Is there a complete gap above band 2 of a hexagonal lattice with plane group p6mm?

An atom in the infinite continuum has H = −∇² + V with

V = −2 [cos(2x − y) + cos(x − 2y) + cos(x + y)] + 1.5 [cos(3x − 2y) + cos(3x − y) + cos(2x − 3y) + cos(2x + y) + cos(x − 3y) + cos(x + 2y)].

The coordinates are the phases bᵢ·r of the cell's reciprocal basis, so ∇² = ∂x² + ∂x∂y + ∂y², with energies in units of ħ²b₁²/2m. Reciprocal vectors G = (h, j) have integer entries, and |G|² = h² + hj + j². Bound Δ = min E₃(k) − max E₂(k), over the whole Brillouin zone of the primitive cell.

Bounds are rounded outwards (lower ones down, upper ones up), and squared distances are rounded up. Percentages and bounds on Δ come from the printed numbers, unless marked “before rounding” or “by slope”.

Term by term V ≥ −(2×3 + 1.5×6) = −15, and subdividing the cell proves V ≥ v = −10.6.

Symmetry and time reversal leave 1/12 of the zone, a triangle with corners Γ = (0, 0), M = (1/2, 0) and K = (1/3, 1/3), where |k|² ≤ 1/3. Plane waves up to a cutoff give upper bounds. On the rest H(k) ≥ d(G) = (|G| − |k|max)² − 10.6. If every d exceeds −1.1, subtracting Σ V|G⟩⟨G|V/(d + 1.1) over them (Schur) gives a lower matrix, whose levels below −1.1 are lower bounds at every k. Where a coarse search puts the edges, the two matrices give:

G² up to | waves | least d | E₂ at Γ | E₃ at K
3 | 13 | (√4 − 0.577)² − 10.6 ≈ −8.6 | ≤ −0.99, no lower bound | ≤ −0.64, no lower bound
4 | 19 | (√7 − 0.577)² − 10.6 ≈ −6.3 | ≤ −2.80, no lower bound | ≤ −0.75, no lower bound
13 | 55 | (√16 − 0.577)² − 10.6 ≈ 1.1 | [−4.94, −4.12] | [−1.30, −1.13]
27 | 97 | (√28 − 0.577)² − 10.6 ≈ 11.6 | [−4.278, −4.238] | [−1.1714, −1.1647]
49 | 187 | (√52 − 0.577)² − 10.6 ≈ 33.4 | [−4.25562, −4.25551] | [−1.16817, −1.16814]

With 187 waves, the symmetry points and corners show that Δ ≤ −1.16 + 4.26 = 3.1:

k | levels for V = 0 | lower bands, roughly | E₂ | E₃
Γ | 0, 1 (×6) | −4.3 | [−4.26, −4.25] | [−1.17, −1.16]
M | 1/4 (×2), 3/4 (×2) | −4.3 | [−4.26, −4.25] | [−1.17, −1.16]
K | 1/3 (×3) | −4.3 | [−4.27, −4.26] | [−1.17, −1.16]

In between, use that H(k) − |k|² is affine in k. Cut the domain into six cells and freeze the two lowest states of each centre. Their top Ritz value is at least E₂ and convex in k, so the corners prove E₂ ≤ −4.23:

corners | top Ritz value there
Γ, (1/4, 0), (1/12, 1/12) | −4.23, −4.24, −4.25
(1/12, 1/12), (1/4, 0), (1/6, 1/6) | −4.24, −4.24, −4.25
(1/6, 1/6), (1/3, 1/12), K | −4.24, −4.24, −4.23
(1/4, 0), (1/3, 1/12), (1/6, 1/6) | −4.25, −4.25, −4.25
(1/4, 0), M, (1/3, 1/12) | −4.24, −4.24, −4.25
(1/3, 1/12), M, K | −4.24, −4.24, −4.23

For E₃, cut the domain afresh, and in each cell add to the lower matrix a large multiple of the projector on the centre's two lowest states. That has rank two, so the least eigenvalue μ is still at most E₃. For any point c, μ − |k − c|² is concave in k, so its least value at the corners bounds the whole cell. With rounded entries this gives E₃ ≥ −1.20:

corners | μ there | c | squared distance to c | least difference
Γ, (1/4, 0), (1/6, 1/6) | −1.17, −1.17, −1.17 | (0.08, 0.08) | 0.02, 0.03, 0.03 | −1.20
(1/6, 1/6), (1/3, 1/12), (1/4, 1/4) | −1.17, −1.17, −1.17 | (0.25, 0.17) | 0.01, 0.01, 0.01 | −1.18
(1/4, 0), M, (1/6, 1/6) | −1.17, −1.17, −1.17 | (0.33, 0.08) | 0.02, 0.03, 0.03 | −1.20
(1/4, 1/4), (1/3, 1/12), K | −1.17, −1.17, −1.17 | (0.33, 0.21) | 0.01, 0.02, 0.02 | −1.19
(1/3, 1/12), (5/12, 1/6), K | −1.17, −1.17, −1.17 | (0.33, 0.21) | 0.02, 0.01, 0.02 | −1.19
(1/3, 1/12), M, (5/12, 1/6) | −1.17, −1.17, −1.17 | (0.42, 0.08) | 0.01, 0.01, 0.01 | −1.18

Conversely, E₂ ≥ −4.25562 at Γ and E₃ ≤ −1.16814 at K, so Δ ≤ 3.08748. The slack is the distance to that, as a share of its size. Now bisect the worst cell repeatedly, each half keeping its parent's bound if that is better. Here the corner values and distances aren't rounded. For comparison, the last column uses only that √(E + 10.6) has slope at most 1 in k, with at least as many cells.

cells | max E₂ ≤ | min E₃ ≥ | Δ ≥ | slack | time | Δ ≥, by slope
1 + 1 | −4.13 | −1.26 | 2.87 | 7.0% | 23 ms | −0.79
6 + 6 | −4.231 | −1.189 | 3.042 | 1.5% | 0.2 s | 1.22
24 + 24 | −4.2513 | −1.1731 | 3.0782 | 0.30% | 0.6 s | 2.15
100 + 100 | −4.2554 | −1.1691 | 3.0863 | 0.038% | 2.6 s | 2.62
100 + 400 | −4.25541 | −1.16826 | 3.08715 | 0.011% | 11 s | 2.85

So 3.08715 ≤ Δ ≤ 3.08748, and the gap is complete. Before rounding, the cutoff's uncertainty in the two levels behind the upper bound makes up 37% of this interval. The cells that could still hold the edges are too spread out to locate them.

The same proof at other depths gives:

V scaled by | max E₂ | min E₃ | Δ
0.25 | [0.19, 0.20] | [0.18, 0.19] | [−0.02, 0.00]
0.5 | [−1.07, −1.06] | [−0.18, −0.17] | [0.88, 0.90]
0.75 | [−2.58, −2.57] | [−0.65, −0.64] | [1.92, 1.94]
1 | [−4.25562, −4.25541] | [−1.16826, −1.16814] | [3.08715, 3.08748]